Sharing out the kinetic energy in H₈⁷⁺ as a piece of the triangular lattice

Nuclei 1–8, each of charge 1, are fixed in the xy plane at (0,2), (1,1), (2,0), (2,2), (4,0), (4,2), (5,1) and (6,2), with x in units of 0.3 and y in units of 0.3√3. An electron in ℝ³, at distances r₁, …, r₈ from them, has H = −½Δ − 1/r₁ − … − 1/r₈ in atomic units. How well do fragments of fewer than 8 nuclei bound its ground energy E from below?

Bounds are rounded outwards (lower ones down, upper ones up). Gaps, and the percentages of them closed, come from the printed bounds.

The point group C₂v makes the sites within {1,8}, {2,7}, {3,5} and {4,6} equivalent. The distances are
site | to 1 | to 2 | to 3 | to 4 | to 5 | to 6 | to 7 | to 8
1 | 0 | 0.6 | 1.2 | 0.6 | 1.59 | 1.2 | 1.59 | 1.8
2 | 0.6 | 0 | 0.6 | 0.6 | 1.04 | 1.04 | 1.2 | 1.59
3 | 1.2 | 0.6 | 0 | 1.04 | 0.6 | 1.2 | 1.04 | 1.59
4 | 0.6 | 0.6 | 1.04 | 0 | 1.2 | 0.6 | 1.04 | 1.2

If H is an average of Hamiltonians with charges on fewer sites, E is at least the average of their ground energies, since H's ground state is a trial state for each of these fragments. If each fragment's weight is shared among its images under C₂v, it's enough to match the total charges 2 on {1,8}, 2 on {2,7}, 2 on {3,5} and 2 on {4,6}. Single atoms do best with charge 8 each and the weights 1/4, 1/4, 1/4 and 1/4, which gives E ≥ −32. For more sites, a search with linear programs picks weights, and charges in steps of 0.5. Beyond pairs it skips some sets of sites, favouring the most spread out. Pairs are certified in spheroidal coordinates, larger fragments by Birman–Schwinger.

With nearest-neighbour pairs:
−½Δ − 4/r₁ − 4/r₄ (sites 0.6 apart) ≥ −16.22, weight 1/2
−½Δ − 4/r₂ − 4/r₃ (sites 0.6 apart) ≥ −16.22, weight 1/2
The charges add up: (1/2)(4) = 2 on {1,8}; (1/2)(4) = 2 on {2,7}; (1/2)(4) = 2 on {3,5}; (1/2)(4) = 2 on {4,6}. So E ≥ −(1/2)(16.22) − (1/2)(16.22) ≥ −16.22.

With all pairs:
−½Δ − 4/r₁ − 4/r₇ (sites 1.59 apart) ≥ −10.67, weight 1/2
−½Δ − 4/r₃ − 4/r₆ (sites 1.2 apart) ≥ −11.79, weight 1/2
The charges add up: (1/2)(4) = 2 on {1,8}; (1/2)(4) = 2 on {2,7}; (1/2)(4) = 2 on {3,5}; (1/2)(4) = 2 on {4,6}. So E ≥ −(1/2)(10.67) − (1/2)(11.79) ≥ −11.23.

With triples:
−½Δ − 3/r₁ − 2.5/r₃ − 3/r₇ (sites 1.2, 1.59, 1.04 apart) ≥ −9.55, weight 8/57
−½Δ − 3/r₁ − 3/r₅ − 2.5/r₆ (sites 1.59, 1.2, 1.04 apart) ≥ −9.55, weight 10/19
−½Δ − 2/r₂ − 2/r₄ − 3/r₇ (sites 0.6, 1.2, 1.04 apart) ≥ −8.84, weight 17/57
−½Δ − 2.5/r₂ − 2/r₅ − 2.5/r₆ (sites 1.04, 1.04, 1.04 apart) ≥ −8.36, weight 2/57
The charges add up: (8/57)(3) + (10/19)(3) = 2 on {1,8}; (8/57)(3) + (17/57)(5) + (2/57)(2.5) = 2 on {2,7}; (8/57)(2.5) + (10/19)(3) + (2/57)(2) = 2 on {3,5}; (10/19)(2.5) + (17/57)(2) + (2/57)(2.5) = 2 on {4,6}. So E ≥ −(8/57)(9.55) − (10/19)(9.55) − (17/57)(8.84) − (2/57)(8.36) ≥ −9.30.

With quadruples:
−½Δ − 2.5/r₁ − 2/r₃ − 1.5/r₆ − 2/r₇ (sites 1.2, 1.2, 1.59, 1.2, 1.04, 0.6 apart) ≥ −8.57, weight 3/20
−½Δ − 2.5/r₁ − 2/r₃ − 2/r₆ − 1.5/r₇ ≥ −8.64, weight 9/20
−½Δ − 2.5/r₁ − 2.5/r₃ − 2/r₆ − 2/r₇ ≥ −10.12, weight 1/5
−½Δ − 2/r₂ − 2/r₄ − 3/r₇ (sites 0.6, 1.2, 1.04 apart) ≥ −8.84, weight 1/20
−½Δ − 2.5/r₂ − 2/r₅ − 2.5/r₆ (sites 1.04, 1.04, 1.04 apart) ≥ −8.36, weight 3/20
The charges add up: (3/20)(2.5) + (9/20)(2.5) + (1/5)(2.5) = 2 on {1,8}; (3/20)(2) + (9/20)(1.5) + (1/5)(2) + (1/20)(5) + (3/20)(2.5) = 2 on {2,7}; (3/20)(2) + (9/20)(2) + (1/5)(2.5) + (3/20)(2) = 2 on {3,5}; (3/20)(1.5) + (9/20)(2) + (1/5)(2) + (1/20)(2) + (3/20)(2.5) = 2 on {4,6}. So E ≥ −(3/20)(8.57) − (9/20)(8.64) − (1/5)(10.12) − (1/20)(8.84) − (3/20)(8.36) ≥ −8.90.

All 8 nuclei together, with 11 Sturmian shells each, give −8.5683 ≤ E ≤ −8.5637 in 2.4 s. Gaps are measured from −8.5637.
fragments | site sets tried | lower | gap/(−E) | previous gap closed | added time
atoms | 4 | −32 | 274% | – | –
nearest-neighbour pairs | 6 | −16.22 | 89% | 67% | 0.1 s
all pairs | 16 | −11.23 | 31% | 65% | 0.4 s
triples | 16 | −9.30 | 8.6% | 72% | 30 s
quadruples | 14 | −8.90 | 3.9% | 54% | 28 s

By weight, the chosen pairs are 1.40 apart, against 1.03 over all 28 pairs. Searching again without one pair and its equivalents takes −11.23 to −11.60 for {3,6} and −11.42 for {1,7}. The pair bound lets each fragment choose its own state, with these uncertified moments:
state | ⟨−½Δ⟩ | ⟨1/r⟩ at 1,8 | ⟨1/r⟩ at 2,7 | ⟨1/r⟩ at 3,5 | ⟨1/r⟩ at 4,6
{1,7}, charges 4, 4 | 7.44 | 2.26 | 2.26 | – | –
{3,6}, charges 4, 4 | 7.03 | – | – | 2.35 | 2.35
all 8 | 2.4 | 1.07 | 1.48 | 1.30 | 1.61
On average they pay 7.24 of kinetic energy for 18.5 of attraction, where the real state pays 2.4 for 11.0.

The nuclei repel by at least 31.34, so the −16.22 from nearest-neighbour pairs, unlike the atoms' bound, puts this geometry above −0.5, the energy of hydrogen and 7 distant bare nuclei.